Zero-point energy of ³¹P¹H⁺ from local energies

The ²Π state of ³¹P¹H⁺, not rotating and with electron spin ignored, is modelled in cm⁻¹ on the whole line by

H = −44.21 d²/dx² + V, V = 32450y² − 400y³ + 1500y⁴, y = 1 − e⁻ˣ < 1.

Here x = 1.6(r − 1.425) for a bond length r in Å, and the reduced mass 0.97607 u gives the kinetic coefficient K = 44.21. V was fitted to CCSD(T)/def2-TZVPP energies from 1.13 to 2.05 Å (rms error 5 cm⁻¹ about its unrounded minimum) and made to keep a single well outside that range; the rounded numbers define H.

Enclose the lowest eigenvalue E₀, and test the spectroscopic formulas for ³¹P¹H⁺ against it. All claims are about this model, not about experiment.

Bounds, including any figure marked "at least", are rounded outwards (lower ones down, upper ones up). Slacks and percentages come from the printed numbers.

Expanding, V = 32450(x² − 1.012x³ + 0.648x⁴ + …). Perturbation theory then gives levels Y₀₀ + ωₑ(v + ½) − ωₑxₑ(v + ½)², with ωₑ = 2√(44.21·32450) = 2395.5079, ωₑxₑ = 41.9746 and Dunham's constant Y₀₀ = 0.8330.

A Morse curve D(y − η)² has levels (2v + 1)√(KD)(1 − η) − K(v + ½)². With D = 32470 and η = 0.0001, V minus that curve is about −0.0003247 + 6.494y − 20y² − 400y³ + 1500y⁴, which is at least −0.4 (lowest at y = −0.076). So

E₀ ≥ √(44.21·32470)·0.9999 − 44.21/4 − 0.4 ≥ 1186.5.

For A = d/dx + W(y), H = K A†A + U with U = V − KW² + K(1 − y)dW/dy, so E₀ ≥ min U. A linear W repeats the Morse comparison. A term wy² in W would cancel the −400y³ at w ≈ −0.167, and keeps U bounded below for |w| < √(1500/44.21) = 5.82. Take

W = −0.50613 + 27.12y − 0.166y²,
U ≈ 1187.65 + 0.02172y − 58.96y² − 1.94y³ + 1499y⁴.

U has minima 1187.07 at y = −0.140 and 1187.07 at y = 0.141, so E₀ ≥ 1187.0. That removes 32% of the Morse bound's slack. It is still 1.1 under the best upper bound below, 1188.068699. In an uncertified grid solution the discarded K⟨A†A⟩ accounts for 0.0023 cm⁻¹, and the rest is the mean of U above the bound.

From above, take φ = exp(−26.69x − 27.2e⁻ˣ). Integrating by parts, 54.4⟨yⁿ⁺¹⟩ = (1.02 − n)⟨yⁿ⟩ + n⟨yⁿ⁻¹⟩, so ⟨y⟩ = 0.01875, ⟨y²⟩ = 0.018389246, ⟨y³⟩ = 0.00035806 and ⟨y⁴⟩ = 0.00100108. The kinetic energy is 44.21·26.69/2, and

E₀ ≤ ⟨H⟩ ≈ 589.98245 + 596.73104 − 0.14322 + 1.50162, at most 1188.0719.

The local energy Hφ/φ ≈ 1191.01 + 24.05y − 258.3y² − 400y³ + 1500y⁴ has variance σ² = 23.526. Also V ≥ 32600(y − 0.0004)² − 6, which puts E₁ above 3494. Temple's inequality, E₀ ≥ ⟨H⟩ − σ²/(E₁ − ⟨H⟩), then lowers ⟨H⟩ by 23.526/(3494 − 1188.0719) ≈ 0.01020, to E₀ ≥ 1188.0616.

Now multiply φ by a polynomial F(y). Any positive ψ gives Barta's bound E₀ ≥ min Hψ/ψ, which is the factorization with W = −ψ′/ψ; a linear program chooses F for it. Temple's bound uses the F of lowest energy (Ritz's). Each slack is the distance below 1188.068699, relative to the anharmonic shift |E₀ − ωₑ/2| = 9.69.

degree ≤ | Barta | slack | Temple | slack | Ritz (upper) | time
0 | 1172.0 | 166% | 1188.0616 | 0.073% | 1188.0719 | 200 ms
2 | 1185.7 | 24% | 1188.0608 | 0.082% | 1188.0713 | 400 ms
4 | 1187.38 | 7.1% | 1188.068630 | 0.00071% | 1188.068715 | 500 ms
6 | 1188.039 | 0.31% | 1188.068697 | 2.1×10⁻⁵% | 1188.068699 | 700 ms
8 | 1188.0663 | 0.025% | 1188.068698 | 1.0×10⁻⁵% | 1188.068699 | 1.0 s

Barta's certificate for degree ≤ 4 is F = 1 − 0.00332y + 0.038y² + 0.0887y³ + 0.016y⁴. Its local energy dips to 1187.384 at y = −0.140 and 1187.383 at y = 0.117, while φ has an rms width of 0.13 in y. Sturm's theorem shows that neither F nor (H − 1187.38)(Fφ)/φ has a root with y ≤ 1.

Barta's bound passes Temple's for φ alone at degree 8. For ³¹P¹H⁺ the best enclosure is 1188.068698 ≤ E₀ ≤ 1188.068699 cm⁻¹. Hence ωₑ/2 = 1197.75 is too high by at least 9.6, ωₑ/2 − ωₑxₑ/4 = 1187.260 is too low by at least 0.80 and ωₑ/2 − ωₑxₑ/4 + Y₀₀ = 1188.0933 is too high by at least 0.024.

Gaps and ratios use the printed bounds unless stated. Intermediate decimals and uncertified values are each rounded from full precision. The final lower bound is the table's at degree 8, and the worked certificates are lower rungs.